Two-dimensional NH⁷⁺ at a bond length of 0.8, odd in x: finding a lower bound with a short, complete proof

An electron moves in the xz plane around two fixed nuclei on the z axis: A, of charge 7, at z = −0.4, and B, of charge 1, at z = 0.4. Its distances are a from A and b from B. E is the lowest level that is odd in x. In atomic units, without the constant Coulomb energy between A and B,
  H = −∇²/2 + V, with V = −7/a − 1/b.
A large variational calculation gives E ≈ −12.0881 (computed), and the continuum for this symmetry starts at 0. The task is to prove a lower bound without a basis set.

Use the elliptic coordinates λ = 5(a + b)/4 and μ = 5(a − b)/4, and let p = λ² − μ², so that λ ≥ 1, −1 ≤ μ ≤ 1 and V = 15μ/p − 20λ/p. The lowest state is unique and has no nodes beyond those that its symmetry forces, so it is χ times a function of λ and μ, where χ = x. As ∇²χ = 0, ∇²(χf) = χΔf, where Δf = ∇²f + 2∇χ·∇f/χ. Then
  |∇λ|² = 25(λ² − 1)/(4p), |∇μ|² = 25(1 − μ²)/(4p), ∇λ·∇μ = 0, Δλ = 75λ/(4p), Δμ = −75μ/(4p).

The local energy of φ = χ exp(−S) is
  W = Hφ/φ = V + ΔS/2 − |∇S|²/2.
For any state ψ of this form, integration by parts gives ⟨ψ|H − W|ψ⟩ = ∫|∇ψ − ψ∇φ/φ|²/2 ≥ 0, so E ≥ inf W (Barta's inequality). Here S must be finite inside the region. It may have cusps, but no kink across a line, which would add a delta function to W. To be checked by hand, the proof must be short, so allow at most 20 terms in the numerator of W minus a constant, as one fraction in λ and μ. Limits are for ε → 0⁺. Proved bounds are rounded outwards.

A beam search adds simple terms to S one at a time, within that limit, with constants sized from the variational calculation. At each step it keeps up to three forms of S, judged by their gap to the computed E and the length of the numerator, and in all it tries about 70. The steps below retrace the winning form, and show in hindsight that all but the last fall short of the final bound. Each new term is compared with others that are picked afterwards, from those that do clearly worse, or from the best few of those that are too long for the search.

Start with S = αλ + βμ, for which
  W = −25α²(λ² − 1)/(8p) − 25β²(1 − μ²)/(8p) + 5(15α − 32)λ/(8p) + 15(8 − 5β)μ/(8p).
A search over simple configurations finds a few that bound inf W from above.
  At λ = 1.5, μ = −1 (on the axis, 0.20 from A), W is W₁ = −25α²/8 + 45α/4 + 15β/2 − 36.
  At λ = 1.5, μ = 1 (on the axis, 0.20 from B), W is W₂ = −25α²/8 + 45α/4 − 15β/2 − 12.
So inf W ≤ W₁/2 + W₂/2 = −25α²/8 + 45α/4 − 24 = −111/8 − (5α − 9)²/8. Whatever the coefficients, that is at most −13.8.

Some candidates for a term γf, with all the coefficients optimized (computed):
  f | terms in the numerator | best γ | inf W
  ln(2 − μ²) | 13 | 0.15 | −12.37
  μ²/(1 + μ²) | 21 | −0.36 | −12.62
  ln(3 + λ² − μ²) | 22 | 0.45 | −12.74
  1/(2 − μ) | 17 | −0.83 | −12.14
The winning form has f = 1/(2 − μ), for which Δf = (50(1 − μ²)/(2 − μ)³ − 75μ/(2 − μ)²)/(4p), so that S = αλ + βμ + γ/(2 − μ).
The optimum has α ≈ 1.91, β ≈ 1.93 and γ ≈ −0.825. To leave room to round the coefficients, aim for E ≥ −12.15.

Round the coefficients to fractions one at a time, optimizing the rest again. Repeat with larger denominators, and keep the shortest proof found. With S = 1.912λ + 1.928μ − 0.824/(2 − μ),
  p(V + 12.15) = 12.15λ² − 20λ + 15μ − 12.15μ²
  pΔS/2 = 17.925λ − 18.075μ + 7.725μ/(2 − μ)² − 5.15(1 − μ²)/(2 − μ)³
  p|∇S|²/2 = 11.4242(λ² − 1) + 3.125(1 − μ²)(1.928 − 0.824/(2 − μ)²)²
The variables separate, as p(W + 12.15) = F + G with
  F = 11.4242 − 2.075λ + 0.7258λ²
  G = −3.075μ − 12.15μ² + 7.725μ/(2 − μ)² − 5.15(1 − μ²)/(2 − μ)³ − 3.125(1 − μ²)(1.928 − 0.824/(2 − μ)²)²
Numerically, F is lowest near λ = 1.43, at 9.9411, and G near μ = −1.00, at −9.9333. As p > 0, it is enough to prove F ≥ 9.937 and G ≥ −9.937.
Clearing the denominators of F,
  N = 5000(F − 9.937) = 7436 − 10375λ + 3629λ²
Put λ = 1 + w, with w ≥ 0. Then
  N = 690 − 3117w + 3629w²
Rounding each coefficient down gives N ≥ 10Q, where
  Q = 69 − 312w + 362w²
    Its terms come closest to cancelling near w = 0.44, so try simple squares, including some that are small there, and choose among them by linear programming:
    = 6(3 − 7w)² + 15(1 − 2w)² + 8w²
Clearing the denominators of G,
  M = 5000(2 − μ)⁴(9.937 + G) = 2139 + 4338μ + 6463μ² − 4965μ³ + 902μ⁴ + 5977μ⁵ − 2669μ⁶
Put μ = 2v − 1, with 0 ≤ v ≤ 1. Then
  M = 1485 + 37616v − 292140v² + 836616v³ − 1104288v⁴ + 703712v⁵ − 170816v⁶
    = 200(1 − 3v + 2v²)²(1 − v)(7 + 230v + 5v²) + 8v²(1 − v³)(211 + 352v) + 85 + 1416v + 572v² + 1800v³ + 4312v⁴ + 4000v⁷
In the final forms, every term is a product of squares and of factors that are nonnegative in the allowed ranges, so W ≥ −12.15 everywhere, and E ≥ −12.15.